A spin glass with local fields on the Shastry–Sutherland lattice, repeating every 24 sites

The infinite Shastry–Sutherland lattice has sites (1,−2), (−2,−1), (2,1), (−1,2), repeated with periods (6,0) and (0,6), with metric R² = x² + y². Spins σ = ±1 have H = −Σ J σσ′ − Σ η σ, with bonds on the pairs at R² = 8 and those at 10. The couplings have periods (18,0) and (0,12). A cell's sites are a (1,−2), b (7,−2), c (13,−2), d (−2,−1), e (4,−1), f (10,−1), g (2,1), h (8,1), i (14,1), j (−1,2), k (5,2), l (11,2), m (1,4), n (7,4), o (13,4), p (−2,5), q (4,5), r (10,5), s (2,7), t (8,7), u (14,7), v (−1,8), w (5,8), x (11,8). Two letters name a bond, which may cross into the next cell. Unless listed, J = 1 and η = 0.

Sample 1: J = −1 on av, ci, ek, nt, ou, pu, pv; η = −1 on l; η = 1 on w; η = −2 on d; η = 2 on c.
Sample 2: J = −1 on dv, fx, gm, hl, jm, op, sv; η = −1 on n; η = 1 on b, o; η = −2 on r, t; η = 2 on p.
Sample 3: J = −1 on bf, bw, eg, ew, gk, gm, hk, lr, nt, or, qs; η = −1 on b, j, k; η = 1 on v, w; η = −2 on a, q, t, x; η = 2 on m, o.
Sample 4: J = −1 on ci, dv, gm, nt, op, tw; η = −1 on c, m, s, t, w, x; η = 1 on e, p, r; η = −2 on b; η = 2 on d, o.

Bound each sample's ground-state energy per cell, E₀, over all configurations of the infinite lattice.

Per cell, E = −S + 2W, where S is the sum of the strengths |J| and |η|, and W is that sum over the broken (positive) terms. A loop with a negative product of J, or a path [a…b] with a negative product of J and its two end fields, must break one of these terms. If such loops and paths are weighted so that those through each term add to at most its strength, their total weight is at most W. Those tried here repeat no letter, paths have at most 6 terms, and loops must close in the infinite lattice.

Sample 1 has S = 66. Its shortest candidates have 3 terms ([cd], adv, asv, cdi, egk, nrt), and the best weights give W ≥ 4. Breaking av, cd, eg, nr in every cell would pay for these, but gives aekg no break. Allowing up to 4, 5 terms (15, 49 candidates) gives 7, 9.
The certificate puts weight 1 on egk, nrt, [cd], mpvs, orxu, agjdv, cilfx, [cfhl], [dasw]. So E₀ ≥ −66 + 2·9 = −48.
Setting σ = +1 only on c, u, v breaks cd, cf, cx, dv, ek, nt, sv, ux, w (a single letter is a field), so W = 9 and E₀ = −48. The shortest loops and paths proved 44% of W.

Sample 2 has S = 69. Its shortest candidates have 3 terms ([bt], [op], [or], adv, asv, cfx, fhl, jmp, opu), and the best weights give W ≥ 7. Breaking av, bt, cf, fh, jm, op, or in every cell would pay for these, but gives bflh no break. Allowing up to 4, 5 terms (26, 75 candidates) gives 9, 10.
The certificate puts weight 1 on asv, cfx, fhl, [bt], [or], cdvu, ijpo, gkqsm, [nqmp], [puxr]. So E₀ ≥ −69 + 2·10 = −49.
Setting σ = +1 only on m, p, v breaks av, fx, hl, jp, mq, ms, pu, uv, b, o, so W = 10 and E₀ = −49. The shortest loops and paths proved 70% of W.

Sample 3 has S = 77. Its shortest candidates have 3 terms ([av], [jm], [mq], [qw], [tw], aeg, bfh, btw, gjm, hkn, mqs, nrt, qsw), and the best weights give W ≥ 9. Breaking ae, av, bf, hk, jm, mq, nr, qw, tw in every cell would pay for these, but gives gjpm no break. Allowing up to 4, 5 terms (50, 169 candidates) gives 13, 14.
The certificate puts weight 1 on btw, bfh, gjm, hkn, nrt, [av], [mq], [qw], aews, orxu, [agk], [jpm], [olfx], [oicx]. So E₀ ≥ −77 + 2·14 = −49.
Setting σ = −1 only on b, e, k, n, q, r, t, x breaks ae, bh, cx, fx, gm, hn, mq, nt, qw, tw, ux, a, j, so W = 14 and E₀ = −49. The shortest loops and paths proved 64% of W.

Sample 4 has S = 75. Its shortest candidates have 3 terms ([be], [cd], [ew], [mp], [op], [rt], [rx], [tw], adv, btw, cdi, gjm, nrt, opu), and the best weights give W ≥ 9. Breaking ad, cd, gj, mp, nr, op, tw, e, r in every cell would pay for these, but gives cfli no break. Allowing up to 4, 5 terms (51, 176 candidates) gives 12, 13.
The certificate puts weight 1 on adv, btw, [be], [cd], [rt], cfli, gkqm, ijpo, nrxt, [djm], [oux], [pms], [bhlo]. So E₀ ≥ −75 + 2·13 = −49.
Setting σ = −1 on the whole cell breaks ci, dv, gm, nt, op, tw, d, e, o, p, r, so W = 13 and E₀ = −49. The shortest loops and paths proved 69% of W.

All this took 0.3 s, with the cell's loops and paths already listed.